Order of two Bloch levels at U in an orthorhombic lattice with space group Pccm

A particle in the infinite continuum has H = −∇² + V, with

V = −0.2 C₁ + 0.4 C₂ − 0.3 C₃
C₁ = cos y
C₂ = cos x
C₃ = sin 2x sin y cos z

The coordinates are the phases bᵢ·r of the cell's reciprocal basis, so ∇² = ∂x² + 0.75∂y² + 1.25∂z², with energies in units of ħ²b₁²/2m. Reciprocal vectors G = (h, j, l) have integer entries, and |G|² = h² + 0.75j² + 1.25l².

At Bloch vector k = (1/2, 0, 1/2), sector A is even under (x, y, z) → (x, y, −z), and odd under (−x, −y, −z). Sector B is even under (−x, y, −z + π) and (−x, −y, z). Bound their lowest levels, E_A and E_B, and Δ = E_B − E_A.

Bounds are rounded outwards (lower ones down, upper ones up), and each term in a sum's upper bound is rounded up. Percentages, and bounds on Δ for this V, come from the printed numbers.

Term by term V ≥ −(0.2×1 + 0.4×1 + 0.3×1) = −0.9, and subdividing the cell proves V ≥ v = −0.675.

Sector A has symmetrized waves of kinetic energy 0.5625, 1.3125, 1.3125, …, of which twelve are needed.

function | kinetic energy t | mean square
f₁ = sin(x/2) cos(z/2) | 0.5625 | 1/4
f₂ = sin(x/2 + y) cos(z/2) | 1.3125 | 1/4
f₃ = sin(x/2 − y) cos(z/2) | 1.3125 | 1/4
f₄ = sin(3x/2) cos(z/2) | 2.5625 | 1/4
f₅ = sin(3x/2 + y) cos(z/2) | 3.3125 | 1/4
f₆ = sin(3x/2 − y) cos(z/2) | 3.3125 | 1/4
f₇ = sin(3x/2 + y) cos(3z/2) | 5.8125 | 1/4
f₈ = sin(3x/2 − y) cos(3z/2) | 5.8125 | 1/4
f₉ = sin(5x/2 + y) cos(z/2) | 7.3125 | 1/4
f₁₀ = sin(5x/2 − y) cos(z/2) | 7.3125 | 1/4
f₁₁ = sin(5x/2 + y) cos(3z/2) | 9.8125 | 1/4
f₁₂ = sin(5x/2 − y) cos(3z/2) | 9.8125 | 1/4

C₁f₁ = (1/2) f₂ + (1/2) f₃
C₂f₁ = −(1/2) f₁ + (1/2) f₄
C₃f₁ = (1/8) f₅ − (1/8) f₆ + (1/8) f₇ − (1/8) f₈ − (1/8) f₉ + (1/8) f₁₀ − (1/8) f₁₁ + (1/8) f₁₂
Vf₁ = −0.2 f₁ − 0.1 f₂ − 0.1 f₃ + 0.2 f₄ − 0.0375 f₅ + 0.0375 f₆ − 0.0375 f₇ + 0.0375 f₈ + 0.0375 f₉ − 0.0375 f₁₀ + 0.0375 f₁₁ − 0.0375 f₁₂

So f₁ has energy θ = 0.5625 − 0.2 = 0.3625, and squared couplings (after normalization) w₂ = 0.1² = 0.01, w₃ = 0.1² = 0.01, w₄ = 0.2² = 0.04, w₅ = 0.0375² = 9/6400, w₆ = 0.0375² = 9/6400, w₇ = 0.0375² = 9/6400, w₈ = 0.0375² = 9/6400, w₉ = 0.0375² = 9/6400, w₁₀ = 0.0375² = 9/6400, w₁₁ = 0.0375² = 9/6400 and w₁₂ = 0.0375² = 9/6400. W = V − v is nonnegative with mean 0.475 in f₁, so Cauchy–Schwarz gives W ≥ |Wf₁⟩⟨Wf₁|/⟨f₁, Wf₁⟩ (Aronszajn). This rank-one term lifts the lowest level of −∇² + v from −0.1125 to at least E, for any E between that and the next level, 0.6375, at which Σ w/(t + v − E) ≤ 0.475²/(E + 0.1125) − 0.475. At E = 0.29 the left side is 0.02/0.3475 + 0.04/1.5975 + 0.0028125/2.3475 + 0.0028125/4.8475 + 0.0028125/6.3475 + 0.0028125/8.8475 ≤ 0.0576 + 0.0251 + 0.0012 + 0.0006 + 0.0005 + 0.0004 = 0.0854 and the right is at least 0.0855, so E_A ≥ 0.29. V averages 0 in f₄, so f₁ + u f₄ has energy (0.3625 + 0.4 u + 2.5625 u²)/(1 + u²), and u = −0.09 gives E_A ≤ 0.345.

Sector B starts at t = 0.5625, 1.3125, 1.3125, …, of which twelve are needed.

function | t | mean square
g₁ = cos(x/2) cos(z/2) + cos(x/2) sin(z/2) | 0.5625 | 1/2
g₂ = cos(x/2 + y) cos(z/2) + cos(x/2 − y) sin(z/2) | 1.3125 | 1/2
g₃ = cos(x/2 + y) sin(z/2) + cos(x/2 − y) cos(z/2) | 1.3125 | 1/2
g₄ = cos(3x/2) cos(z/2) + cos(3x/2) sin(z/2) | 2.5625 | 1/2
g₅ = cos(3x/2 + y) cos(z/2) + cos(3x/2 − y) sin(z/2) | 3.3125 | 1/2
g₆ = cos(3x/2 + y) sin(z/2) + cos(3x/2 − y) cos(z/2) | 3.3125 | 1/2
g₇ = cos(3x/2 + y) cos(3z/2) − cos(3x/2 − y) sin(3z/2) | 5.8125 | 1/2
g₈ = cos(3x/2 + y) sin(3z/2) − cos(3x/2 − y) cos(3z/2) | 5.8125 | 1/2
g₉ = cos(5x/2 + y) cos(z/2) + cos(5x/2 − y) sin(z/2) | 7.3125 | 1/2
g₁₀ = cos(5x/2 + y) sin(z/2) + cos(5x/2 − y) cos(z/2) | 7.3125 | 1/2
g₁₁ = cos(5x/2 + y) cos(3z/2) − cos(5x/2 − y) sin(3z/2) | 9.8125 | 1/2
g₁₂ = cos(5x/2 + y) sin(3z/2) − cos(5x/2 − y) cos(3z/2) | 9.8125 | 1/2

C₁g₁ = (1/2) g₂ + (1/2) g₃
C₂g₁ = (1/2) g₁ + (1/2) g₄
C₃g₁ = −(1/8) g₅ + (1/8) g₆ − (1/8) g₇ − (1/8) g₈ − (1/8) g₉ + (1/8) g₁₀ − (1/8) g₁₁ − (1/8) g₁₂
Vg₁ = 0.2 g₁ − 0.1 g₂ − 0.1 g₃ + 0.2 g₄ + 0.0375 g₅ − 0.0375 g₆ + 0.0375 g₇ + 0.0375 g₈ + 0.0375 g₉ − 0.0375 g₁₀ + 0.0375 g₁₁ + 0.0375 g₁₂

Here θ = 0.5625 + 0.2 = 0.7625, and w₂ = 0.1² = 0.01, w₃ = 0.1² = 0.01, w₄ = 0.2² = 0.04, w₅ = 0.0375² = 9/6400, w₆ = 0.0375² = 9/6400, w₇ = 0.0375² = 9/6400, w₈ = 0.0375² = 9/6400, w₉ = 0.0375² = 9/6400, w₁₀ = 0.0375² = 9/6400, w₁₁ = 0.0375² = 9/6400 and w₁₂ = 0.0375² = 9/6400. Now W has mean 0.875, and E = 0.55 lies between −0.1125 and 0.6375. The sum is 0.02/0.0875 + 0.04/1.3375 + 0.0028125/2.0875 + 0.0028125/4.5875 + 0.0028125/6.0875 + 0.0028125/8.5875 ≤ 0.229 + 0.030 + 0.002 + 0.001 + 0.001 + 0.001 = 0.264, against 0.875²/0.6625 − 0.875 ≥ 0.28, so E_B ≥ 0.55. V averages 0 in g₄, so g₁ + u g₄ has energy (0.7625 + 0.4 u + 2.5625 u²)/(1 + u²), and u = −0.11 gives E_B ≤ 0.75.

So far 0.205 ≤ Δ ≤ 0.46, which already puts A lower. Now let P project on a sector's n functions of least kinetic energy, listed above or not. Ritz's upper bound ignores the rest. Schur's lower bound keeps the couplings to them, but lowers V to −0.675 among them. Aronszajn's lowers W = V + 0.675 ≥ 0 to WP(PWP)⁻¹PW, and also bounds the second level, which Temple's inequality needs.

sector | n | Ritz (upper) | Schur | Aronszajn | Temple | (upper − best lower)/splitting | time
A | 1 | 0.363 | 0.279 | 0.290 | 0.103 | 18% | 4 ms
A | 3 | 0.337 | 0.308 | 0.310 | 0.269 | 6.8% | 4 ms
A | 7 | 0.3178 | 0.3161 | 0.3161 | 0.3059 | 0.43% | 4 ms
A | 16 | 0.31712 | 0.31622 | 0.31624 | 0.30903 | 0.22% | 5 ms
A | 37 | 0.316310 | 0.316298 | 0.316298 | 0.316139 | 0.0030% | 9 ms
A | 83 | 0.31629943 | 0.31629934 | 0.31629934 | 0.31629720 | 2.3×10⁻⁵% | 20 ms
B | 1 | 0.77 | 0.53 | 0.55 | no bound | 56% | 4 ms
B | 3 | 0.737 | 0.699 | 0.701 | 0.586 | 9.1% | 4 ms
B | 7 | 0.7135 | 0.7118 | 0.7118 | 0.6897 | 0.43% | 5 ms
B | 16 | 0.71283 | 0.71202 | 0.71203 | 0.69816 | 0.20% | 6 ms
B | 37 | 0.712105 | 0.712091 | 0.712091 | 0.711671 | 0.0035% | 7 ms
B | 83 | 0.71209223 | 0.71209214 | 0.71209214 | 0.71208789 | 2.3×10⁻⁵% | 30 ms

Hence 0.39579271 ≤ Δ ≤ 0.39579289, and A is lower. Among all the levels at this k (uncertified), E_A is shared by bands 1 and 2 and E_B is shared by bands 3 and 4.

First-order perturbation theory gives Δ = 0.4. Second order gives 0.3625 − 0.02/0.75 − 0.04/2 − 0.0028125/2.75 − 0.0028125/5.25 − 0.0028125/6.75 − 0.0028125/9.25 ≈ 0.31355 for A, which is provably too low, by about 0.69% of |Δ|. For B it gives 0.7625 − 0.02/0.75 − 0.04/2 − 0.0028125/2.75 − 0.0028125/5.25 − 0.0028125/6.75 − 0.0028125/9.25 ≈ 0.71355, which is provably too high, by about 0.37% of |Δ|.

With λV in place of V, second order predicts Δ ≈ 0.4 λ.

λ | predicted | certified Δ
−1 | −0.400 | [−0.396, −0.395]
0.25 | 0.100 | [0.0999, 0.1000]
0.5 | 0.200 | [0.199, 0.200]
1 | 0.400 | [0.395, 0.396]
2 | 0.800 | [0.748, 0.749]
4 | 1.60 | [0.931, 0.932]